Relaxation rate of a facilitated spin chain

In equilibrium the sites of an infinite chain independently hold 0 or 1, with probabilities 1/4 and 3/4. Site i is redrawn at rate 1 if at least one of the sets {i − 1, i + 1} and {i + 1, i + 2} holds only 1's, and is frozen otherwise. Bound the generator's gap Δ.

All bounds are rounded outwards (lower ones down, upper ones up). The percentage width comes from the printed bounds, as does the percentage after “at least”, which is rounded down.

Minus the generator is H = Σhᵢ, where hᵢ = g(1 − average over site i), and the rate g depends on the context, which is written with a dot for that site. A site with 11 on its right is always mobile, so that string can spread to free any site, and only constants are invariant.

On 2 free sites (in parentheses) between fixed ones, the nonzero blocks of H are
0(00,01,10,11)11 (and 1 more with this spectrum): [[3,−3,0,0], [−1,4,0,−3], [0,0,3,−3], [0,−1,−1,2]]/4, eigenvalues 0, 1/2, 1, 3/2
0(01,10,11)10 (and 1 more with this spectrum): [[3,0,−3], [0,3,−3], [−1,−1,2]]/4, eigenvalues 0, 3/4, 5/4
1(01,11)00 (and 1 more with this spectrum): [[3,−3], [−1,1]]/4, eigenvalues 0, 1

On 3 free sites, the slowest blocks of H are
0(000,001,010,011,100,101,110,111)11: [[3,−3,0,0,0,0,0,0], [−1,4,0,−3,0,0,0,0], [0,0,3,−3,0,0,0,0], [0,−1,−1,5,0,0,0,−3], [0,0,0,0,3,−3,0,0], [0,0,0,0,−1,4,0,−3], [0,0,0,0,0,0,3,−3], [0,0,0,−1,0,−1,−1,3]]/4, characteristic polynomial x(2x − 1)(x − 1)(2x − 3)(8x² − 12x + 3)(8x² − 20x + 9), eigenvalues 0, (3 − √3)/4, 1/2, (5 − √7)/4, 1, …
1(000,001,010,011,100,101,110,111)11: [[3,−3,0,0,0,0,0,0], [−1,4,0,−3,0,0,0,0], [0,0,6,−3,0,0,−3,0], [0,−1,−1,5,0,0,0,−3], [0,0,0,0,3,−3,0,0], [0,0,0,0,−1,4,0,−3], [0,0,−1,0,0,0,4,−3], [0,0,0,−1,0,−1,−1,3]]/4, characteristic polynomial x(2x − 1)(x − 1)²(2x − 3)²(4x² − 10x + 3), eigenvalues 0, (5 − √13)/4, 1/2, 1 (×2), 3/2 (×2), …

Upper bounds. A test function Σₓe^(ikx)uₓ gives Δ ≤ f/S, its Dirichlet form over its variance, per site. Below, [w] is 1 where the string w occurs and 0 elsewhere. For u = [000000] at k = 0, f sums probability × rate × |change|² over one direction of each move that contributes: 00000(1→0)11 27/65536 × 1/4 × 1. S is the Fourier sum of the covariances at all distances, and both come from unrounded values. The best few distinct bounds from each length of string, with k the best multiple of π/2 or π/3 for each u:
u | mean | covariance at distance 0, 1, … | k | S | f | Δ ≤
[0] | 1/4 | 3/16 | 0 | 3/16 | 135/1024 | 45/64
[00] | 1/16 | 15/256, 3/256 | 0 | 21/256 | 27/1024 | 9/28
[10] | 3/16 | 39/256, −9/256 | π | 57/256 | 27/256 | 9/19
[000] | 1/64 | 63/4096, 15/4096, 3/4096 | 0 | 99/4096 | 27/4096 | 3/11
[100] | 3/64 | 183/4096, −9/4096, −9/4096 | π/2 | 201/4096 | 81/4096 | 27/67
[0000] | 1/256 | 255/65536, 63/65536, 15/65536, 3/65536 | 0 | 417/65536 | 27/16384 | 36/139
[00000] | 1/1024 | 0.000976, 0.000243, 0.0000601, 0.0000143, … | 0 | 1695/1048576 | 27/65536 | 144/565
[000000] | 1/4096 | 0.000244, 0.0000610, 0.0000152, 3.76×10⁻⁶, … | 0 | 6813/16777216 | 27/262144 | 192/757
Optimizing u on 2, 3, 7, 9 sites (2, 4, 64, 256 parameters, 0.2 s) gives Δ ≤ 0.320, 0.245, 0.145, 0.131 at k = 0.

Lower bounds. Let εₘ be the least nonzero level of m consecutive terms with the worst fixed boundary. Terms more than 2 apart commute, so their products are ≥ 0, and ‖h‖ ≤ 1. Squaring the block and adding its translates, as Knabe did, then gives Δ ≥ (mεₘ − 2²)/(m − 2), which no length below makes positive. More flexibly, a semidefinite program makes Σᵢⱼhᵢhⱼ/(m − |i − j|) − γΣhᵢ/m + Y⊗1 − 1⊗Y ≥ 0 on the block, where Y acts on the excited states of m − 1 terms, within each class of strings that they connect. Over all translates Y cancels and only distant products are missing, so H² ≥ γH and Δ ≥ γ.
m | largest matrix | εₘ ≥ | that boundary | unknowns in Y | γ | seconds
3 | 8 | 0.3169 | 0…11 | 20 | fails (≈ −0.076) | 0.02
4 | 16 | 0.2365 | 0…11 | 100 | 0.0690 | 0.06
5 | 32 | 0.1936 | 0…11 | 447 | 0.0862 | 0.2
6 | 64 | 0.1693 | 0…11 | 1891 | 0.0922 | 2
7 | 128 | 0.1538 | 0…11 | 7783 | 0.0949 | 57
8 | 256 | 0.1431 | 0…11 | – | not run | 0.1

What mattered at m = 6. Each version of that inequality is limited by a worst block state (uncertified), whose products at distance 0, 1, … add up to about the best γ, in units of its energy. With Y = 0 it has 13, 21, 25, 22, 12, 7% of its energy on successive terms, whereas Y forces equal shares.
version | % of its energy in the leading contexts | products by distance | γ
Y = 0 | 0·11: 78, 1·11: 20, 1·10: 2 | 1.000, −0.591, −0.533, 0.054, 0.003, 0.0003 | none
no products beyond distance 2 | 0·11: 71, 1·11: 24, 1·10: 5 | 1.000, −0.597, −0.410 | none
full | 0·11: 78, 1·11: 19, 1·10: 3 | 1.0000, −0.5852, −0.3720, 0.0438, 0.0042, 0.0016 | 0.0922

So 0.0949 ≤ Δ ≤ 0.131, a width of 28% of the upper bound. The level ε₈ exceeds Δ by at least 9.2%.